Extinction rate of a population with infection and one-way infection

Each site of an infinite chain is empty (0) or holds a particle (1). Strings of adjacent sites change as follows:
1 → 0 at rate 1
10 → 11 and 01 → 11 at rate 0.5 each
10 → 11 at rate 0.25
Bound the gap α above the empty state: the supremum of the rates at which the mean particle number decays exponentially from every finite start.

Bounds are rounded outwards (lower ones down, upper ones up). The percentage width comes from the printed bounds.

Let [w] count the occurrences of a pattern w, with * for any site, and let a prime denote the expected rate of change. Empty sites can be eliminated, as in [10] = [1] − [11]. Then
[1]′ = 0.25[1] − 1.25[11]
[11]′ = 1.25[1] − 3.25[11] + 1.25[1*1] − 1.25[111]
[1*1]′ = 1.25[11] − 2[1*1] − 1.25[111] + 1.25[1**1] − 0.5[1*11] − 0.75[11*1]
[111]′ = 1.25[11] + 1.25[1*1] − 5.5[111] + 0.75[1*11] + 0.5[11*1] − 1.25[1111]

Lower bounds. These equations need not close. It is enough to find a combination F, at least a multiple of the particle number, with F′ ≤ −γF in every finite configuration; then α ≥ γ.
- F = [1] has F′ = 0.25[1] − 1.25[11]. On the configurations 1, 11, 101, 111, 1001, 1011, 1101, 1111, −F′/F is −0.25, 0.38, −0.25, 0.58, −0.25, 0.17, 0.17, 0.69. In general −F′ + 0.25F = 1.25[11] ≥ 0, which does not show decay.
- F = 12[1] − 5[11] = 7[1] + 5[01] has F′ = −3.25[1] + 1.25[11] − 6.25[1*1] + 6.25[111]. On the configurations 1, 11, 101, 111, 1001, 1011, 1101, 1111, −F′/F is 0.27, 0.28, 0.53, 0.28, 0.27, 0.48, 0.48, 0.28. In general −F′ − 0.27F = 0.01[1] + 0.1[11] + 6.25[101] ≥ 0, so α ≥ 0.27.
- F = 20[1] − 9[11] − 4[1*1] + 3[111] = 10[1] + 6[01] + 4[001] + [011] has F′ = −6.25[1] + 3[11] + 0.5[1*1] − 0.25[111] − 5[1**1] + 4.25[1*11] + 4.5[11*1] − 3.75[1111]. On the configurations 1, 11, 101, 111, 1001, 1011, 1101, 1111, −F′/F is 0.31, 0.31, 0.33, 0.30, 0.44, 0.34, 0.34, 0.30. In general −F′ − 0.3F = 0.2[01] + 0.75[101] + 0.05[0010] + 5[1001] + 0.7[1011] + 0.5[1101] ≥ 0, so α ≥ 0.3.

Upper bounds. Ending the process once its particles span more than 3 sites only speeds the decay. The shapes 1, 11, 101, 111 then have the generator G = [[−2.25,1.25,0,0], [2,−3.25,0,1.25], [2,0,−4.5,1.25], [0,2,1,−4.25]]. The vector f = (29, 36, 24, 27) has −Gf = (20.25, 25.25, 16.25, 18.75) ≤ 0.702f, so α ≤ 0.702. Widths 2, 4, 6, 9, 12 with f optimized give 1.10, 0.526, 0.391, 0.337, 0.3249 (the last in 4 s).

An F with F′ ≥ −γF likewise gives α ≤ γ. Linear programs over the patterns up to each length, verified in integers, give:
length | α ≥ | α ≤ | seconds
1 | fails (≈ −0.25) | 1.00 | 0.2
2 | 0.275 | 0.539 | 0.2
3 | 0.310 | 0.425 | 0.2
4 | 0.3179 | 0.377 | 0.2
5 | 0.3200 | 0.353 | 0.3
6 | 0.3207 | 0.340 | 0.4
8 | 0.3210 | 0.3277 | 5

So 0.3210 ≤ α ≤ 0.3249, a width of 1.2% of the upper bound. Of the lengths tried, 2 is the first to prove exponential extinction.